Weighted clusters for the spin-1/2 XY model on the simplex-decorated NbO net, J = (1, 1, 1), Δ = 0

Spins 1/2 sit on the infinite NbO net with every site replaced by a fully connected group of sites, one for each of its bonds. Its 3D cell has twelve sites (A1 to A12), and A7(−1,−1,0) is A7 shifted by (−1,−1,0) cells. Each cell's 24 bonds form three symmetry classes:
class 1, J₁ = 1: A1–A3, A1–A4, A2–A3, A2–A4, A5–A6, A5–A8, A6–A7, A7–A8, A9–A10, A9–A12, A10–A11, A11–A12 (making squares)
class 2, J₂ = 1: A1–A2, A3–A4, A5–A7, A6–A8, A9–A11, A10–A12 (making dimers)
class 3, J₃ = 1: A1–A7(−1,−1,0), A2–A5, A3–A9, A4–A11(−1,0,−1), A6–A10(0,1,0), A8–A12(0,0,−1) (making dimers)
H = Σ J (SˣᵢSˣⱼ + SʸᵢSʸⱼ + Δ SᶻᵢSᶻⱼ) counts each bond once, with Δ = 0 and ħ = 1. Bound the ground-state energy per site, e.

Bounds are rounded outwards (lower ones down, upper ones up). Unless stated otherwise, gaps and percentages come from the printed numbers.

Let t₁, t₂, t₃ be the means of ⟨SˣSˣ + SʸSʸ⟩ over each class and z₁, z₂, z₃ those of ⟨SᶻSᶻ⟩ over each class. Then e = t₁ + 0.5 t₂ + 0.5 t₃. One bond splits by its total Sᶻ, with levels −0.5, 0.5, 0. Term by term, e ≥ −2 × 0.5 = −1.0000.

Any state bounds e from above. These repeat a unit along the given cell vectors, perhaps with commuting or disjoint gates on top, so that interval arithmetic can evaluate them on the infinite lattice.
optimized unit | repeated by | e ≤
twelve unentangled spins | (1,0,0) (0,1,0) (0,0,1) | −0.25 + 10⁻⁶
twelve spins with 24 commuting gates exp(−iθSᶻSᶻ), one a bond, in local axes | (1,0,0) (0,1,0) (0,0,1) | −0.3131
two 12-site clusters | (1,1,0) (1,0,1) (0,1,1) | −0.3043
two 12-site clusters joined by six 4-site gates | (1,1,0) (1,0,1) (0,1,1) | −0.3241

For Anderson's cluster bound, spread one cell's total couplings, 12 for t₁, 6 for t₂, 6 for t₃, 0 for z₁, 0 for z₂ and 0 for z₃, over the matching terms in a cluster, to make an operator W. Averaged over its symmetry copies, ⟨W⟩ = 12e in the ground state, so e ≥ λ/12 for its lowest eigenvalue λ. The weights can be tuned, and other terms added with weights that cancel over equivalent places, since neither changes that average. These are six of 50 clusters tried with tuned weights, each the best trade-off of bound and simplicity in its size range, except V, picked as a weaker contrast:
I, a class-2 bond with its four neighbours: A1, A2, A3, A4, A5, A7(−1,−1,0)
II, a tetrahedron with its four neighbours: A1, A2, A3, A4, A5, A9, A7(−1,−1,0), A11(−1,0,−1)
III, A1 with its four neighbours and five further sites: A1, A7(−1,−1,0), A2, A5(−1,−1,0), A3, A4, A6(−1,−1,0), A8(−1,−1,0), A9, A11(−1,0,−1)
IV, A1 with its four neighbours and six further sites: A1, A7(−1,−1,0), A2, A5(−1,−1,0), A5, A3, A4, A6(−1,−1,0), A8(−1,−1,0), A9, A11(−1,0,−1)
V, a tetrahedron with its four neighbours and four further sites: A1, A2, A3, A4, A5, A9, A7(−1,−1,0), A11(−1,0,−1), A7, A11, A5(−1,−1,0), A9(−1,0,−1)
VI, a class-2 bond with its four neighbours and eight further sites: A1, A2, A3, A4, A5, A7(−1,−1,0), A9, A11(−1,0,−1), A7, A5(−1,−1,0), A6, A8, A6(−1,−1,0), A8(−1,−1,0)

The table has certified lower bounds on e, with the number of free weights in brackets. The gap is from a row's best bound to the best trial state's energy, relative to that energy's magnitude, 0.3241.
cluster | sites | bonds by class | equal weights | tuned weights | added pair terms | added four-site terms | gap | seconds
I | 6 | 4+2+2 | −0.4046 | −0.3749 (2) | none free | −0.3748 (3) | 16% | 0.2
II | 8 | 4+2+4 | −0.3746 | none free | none free | none free | 16% | 0.2
III | 10 | 8+4+3 | −0.3947 | −0.3632 (14) | −0.3627 (26) | not run | 12% | 0.9
IV | 11 | 8+4+4 | −0.3871 | −0.3598 (16) | −0.3567 (36) | not run | 10% | 2
V | 12 | 4+6+4 | −0.5297 | −0.3731 (2) | −0.3731 (4) | −0.3731 (6) | 15% | 2
VI | 14 | 12+6+4 | −0.3902 | −0.3550 (12) | −0.3538 (24) | not run | 9.2% | 10
On VI, tuned weights close 53% of the gap from −0.3902 and added pair terms 1.8%. The 11 sites of IV beat the 12 of V by 0.0164.

Number the sites of VI from 1 to 14. Each row's terms share its weight evenly.
for | terms | equal weight | mean in a ground state of that W | tuned weight
t₁ | 1–3, 1–4, 2–3, 2–4 | 4 | −0.039 | 7.65
t₁ | 5–11, 5–12, 6–13, 6–14 | 4 | −0.112 | 3.2
t₁ | 9–11, 9–12, 10–13, 10–14 | 4 | −0.167 | 1.15
t₂ | 1–2 | 1 | −0.245 | 2.33
t₂ | 3–4 | 1 | −0.116 | 1.47
t₂ | 5–9, 6–10 | 2 | −0.112 | 1.65
t₂ | 11–12, 13–14 | 2 | −0.167 | 0.55
t₃ | 1–6, 2–5 | 3 | −0.355 | 5.23
t₃ | 3–7, 4–8 | 3 | −0.475 | 0.77
z₁ | 1–3, 1–4, 2–3, 2–4 | 0 | −0.006 | −0.35
z₁ | 5–11, 5–12, 6–13, 6–14 | 0 | −0.038 | 0.43
z₁ | 9–11, 9–12, 10–13, 10–14 | 0 | −0.083 | −0.08
z₂ | 1–2 | 0 | −0.071 | 0.08
z₂ | 3–4 | 0 | −0.018 | −0.27
z₂ | 5–9, 6–10 | 0 | −0.038 | 0.23
z₂ | 11–12, 13–14 | 0 | −0.083 | −0.04
z₃ | 1–6, 2–5 | 0 | −0.126 | −0.28
z₃ | 3–7, 4–8 | 0 | −0.226 | 0.28
Equal weights let t₁ be −0.167 on 9–11 but −0.039 on the equivalent 1–3. Tuning gives these two terms the weights 0.29 and 1.9, and both means become −0.102 in a mixture of the tuned W's lowest states. For total Sᶻ = 0, 1, 2, 3, 4, W's lowest levels are −4.2612, −4.2569, −4.2498, −4.2437, −3.9282, and no other sector goes below the least of them. With these rounded weights, interval Cholesky factorization proves W ≥ −4.2612, so e ≥ −0.3551. The table's −0.3550 comes from a separate certificate, with the weights tuned to seven decimals.

That optimum still tells apart operators that the lattice makes equivalent. Added terms equalize the sets (a), (b) and (c) in turn, each the best of up to four tried, using four of the twelve further free weights.
set | added terms | mean just before its turn | weight
(a) | Sᶻ₅Sᶻ₆ | −0.011 | 0.302
(a) | Sᶻ₇Sᶻ₈ | −0.065 | −0.302
(b) | SˣSˣ + SʸSʸ on 5–6 | −0.091 | 0.233
(b) | SˣSˣ + SʸSʸ on 7–8 | −0.139 | −0.233
(c) | Sᶻ₁Sᶻ₅, Sᶻ₂Sᶻ₆ | 0.005 | 0.201
(c) | Sᶻ₁Sᶻ₁₀, Sᶻ₂Sᶻ₉ | 0.005 | 0.052
(c) | Sᶻ₃Sᶻ₈, Sᶻ₄Sᶻ₇ | −0.004 | −0.253
The 18 earlier weights are now 7.464, 3.382, 1.154, 2.005, 1.752, 1.646, 0.597, 4.62, 1.38, −0.287, 0.378, −0.091, −0.056, −0.111, 0.215, −0.048, 0.258, −0.258. With this rounding, W ≥ −4.2473, so e ≥ −0.3540, a gain of 0.0011. With unrounded weights, the three steps bring 32%, 59% and 9% of the gain. The table's −0.3538 comes from a separate certificate, with all 24 free weights tuned to seven decimals.

The best lower bound is the table's entry for VI with added pair terms, whose certificate isn't printed. So −0.3538 ≤ e ≤ −0.3241, which is 0.0741 to 0.1038 below the unentangled state's −0.25. Diagonalizing 12 sites with periods (1,0,0) (0,1,0) (0,0,1) gives an uncertified −0.3618, which the lower bound rules out for the infinite lattice.
uncertified mean | optimum of cluster VI | best trial state | difference × coefficient in e
t₁ | −0.1137 | −0.0477 | 0.0660
t₂ | −0.0965 | −0.2271 | −0.0653
t₃ | −0.3835 | −0.3256 | 0.0290
z₁ | −0.0327 | −0.0167 | 0.0000
z₂ | −0.0251 | −0.0622 | 0.0000
z₃ | −0.1477 | −0.1070 | 0.0000
The last column adds up to 0.0297, which is cluster VI's gap.

Retuning cluster IV, without added terms, at other values of Δ gives these bounds, beside some of its uncertified means:
Δ | e ≥ | z₁ | z₂ | z₃
−0.6 | −0.3037 | 0.02 | 0.02 | −0.13
−0.4 | −0.3171 | −0.01 | −0.01 | −0.14
−0.2 | −0.3366 | −0.02 | −0.02 | −0.14
0.2 | −0.3858 | −0.04 | −0.04 | −0.15
0.4 | −0.4141 | −0.04 | −0.04 | −0.16
0.8 | −0.4761 | −0.05 | −0.05 | −0.18
Used as a trial state at another Δ, the original ground state has energy e + (z₁ + 0.5 z₂ + 0.5 z₃)(Δ), which can't be below that row's bound. Since e ≤ −0.3241, Δ = 0.8 gives z₁ + 0.5 z₂ + 0.5 z₃ ≥ (−0.4761 + 0.3241)/0.8 ≥ −0.190 and Δ = −0.6 gives z₁ + 0.5 z₂ + 0.5 z₃ ≤ (−0.3037 + 0.3241)/(−0.6) ≤ −0.034.